Sharing out the kinetic energy in H₆⁵⁺ as a pentagonal pyramid

Nuclei 1–5 (charge 1) are at height z = 0, 2.125 from the z axis, at azimuths 0°, 72°, …, 288°; nucleus 6 (charge 1) is at (0,0,3). They are held fixed. An electron in ℝ³, at distances r₁, …, r₆ from them, has H = −½Δ − 1/r₁ − … − 1/r₆ in atomic units. How well do fragments of fewer than 6 nuclei bound its ground energy E from below?

Bounds are rounded outwards (lower ones down, upper ones up). Gaps, and the percentages of them closed, come from the printed bounds.

The point group C₅v makes the sites within {1–5} equivalent. The distances are
site | to 1 | to 2 | to 3 | to 4 | to 5 | to 6
1 | 0 | 2.50 | 4.04 | 4.04 | 2.50 | 3.68
6 | 3.68 | 3.68 | 3.68 | 3.68 | 3.68 | 0

If H is an average of Hamiltonians with charges on fewer sites, E is at least the average of their ground energies, since H's ground state is a trial state for each of these fragments. If each fragment's weight is shared among its images under C₅v, it's enough to match the total charges 5 on {1–5} and 1 on {6}. Single atoms do best with charge 6 each and the weights 5/6 and 1/6, which gives E ≥ −18. For more sites, a search with linear programs picks weights, and charges in steps of 0.5. Pairs are certified in spheroidal coordinates, larger fragments by Birman–Schwinger.

With nearest-neighbour pairs:
−½Δ − 3/r₁ − 3/r₂ (sites 2.50 apart) ≥ −5.736, weight 2/3
−½Δ − 3/r₁ − 3/r₆ (sites 3.68 apart) ≥ −5.319, weight 1/3
The charges add up: (2/3)(6) + (1/3)(3) = 5 on {1–5}; (1/3)(3) = 1 on {6}. So E ≥ −(2/3)(5.736) − (1/3)(5.319) ≥ −5.597.

With all pairs:
−½Δ − 3/r₁ − 3/r₃ (sites 4.04 apart) ≥ −5.244, weight 2/3
−½Δ − 3/r₁ − 3/r₆ (sites 3.68 apart) ≥ −5.319, weight 1/3
The charges add up: (2/3)(6) + (1/3)(3) = 5 on {1–5}; (1/3)(3) = 1 on {6}. So E ≥ −(2/3)(5.244) − (1/3)(5.319) ≥ −5.269.

With triples:
−½Δ − 2/r₁ − 2/r₂ − 2/r₄ (sites 2.50, 4.04, 4.04 apart) ≥ −3.416, weight 1/2
−½Δ − 2/r₁ − 2/r₃ − 2/r₆ (sites 4.04, 3.68, 3.68 apart) ≥ −3.126, weight 1/2
The charges add up: (1/2)(6) + (1/2)(4) = 5 on {1–5}; (1/2)(2) = 1 on {6}. So E ≥ −(1/2)(3.416) − (1/2)(3.126) ≥ −3.271.

With quadruples:
−½Δ − 1.5/r₁ − 1.5/r₂ − 1.5/r₃ − 1.5/r₄ (sites 2.50, 4.04, 4.04, 2.50, 4.04, 2.50 apart) ≥ −2.872, weight 1/3
−½Δ − 1.5/r₁ − 1.5/r₂ − 1.5/r₄ − 1.5/r₆ (sites 2.50, 4.04, 3.68, 4.04, 3.68, 3.68 apart) ≥ −2.676, weight 2/3
The charges add up: (1/3)(6) + (2/3)(4.5) = 5 on {1–5}; (2/3)(1.5) = 1 on {6}. So E ≥ −(1/3)(2.872) − (2/3)(2.676) ≥ −2.742.

All 6 nuclei together, with 17 Sturmian shells each, give −2.3653 ≤ E ≤ −2.3629 in 3.5 s. Gaps are measured from −2.3629.
fragments | site sets tried | lower | gap/(−E) | previous gap closed | added time
atoms | 2 | −18 | 662% | – | –
nearest-neighbour pairs | 2 | −5.597 | 137% | 79% | 0.2 s
all pairs | 3 | −5.269 | 123% | 10% | 0.1 s
triples | 4 | −3.271 | 38% | 69% | 11 s
quadruples | 3 | −2.742 | 16% | 58% | 13 s

By weight, the chosen pairs are 3.92 apart, against 3.41 over all 15 pairs. Searching again without one pair and its equivalents takes −5.269 to −6.745 for {1,6} and −5.597 for {1,3}. The pair bound lets each fragment choose its own state, with these uncertified moments:
state | ⟨−½Δ⟩ | ⟨1/r⟩ at 1–5 | ⟨1/r⟩ at 6
{1,3}, charges 3, 3 | 4.49 | 1.62 | –
{1,6}, charges 3, 3 | 4.48 | 1.63 | 1.63
all 6 | 0.42 | 0.488 | 0.339
On average they pay 4.49 of kinetic energy for 9.76 of attraction, where the real state pays 0.42 for 2.8.

The nuclei repel by at least 4.598, so the −3.271 from triples, unlike the atoms' bound, puts this geometry above −0.5, the energy of hydrogen and 5 distant bare nuclei.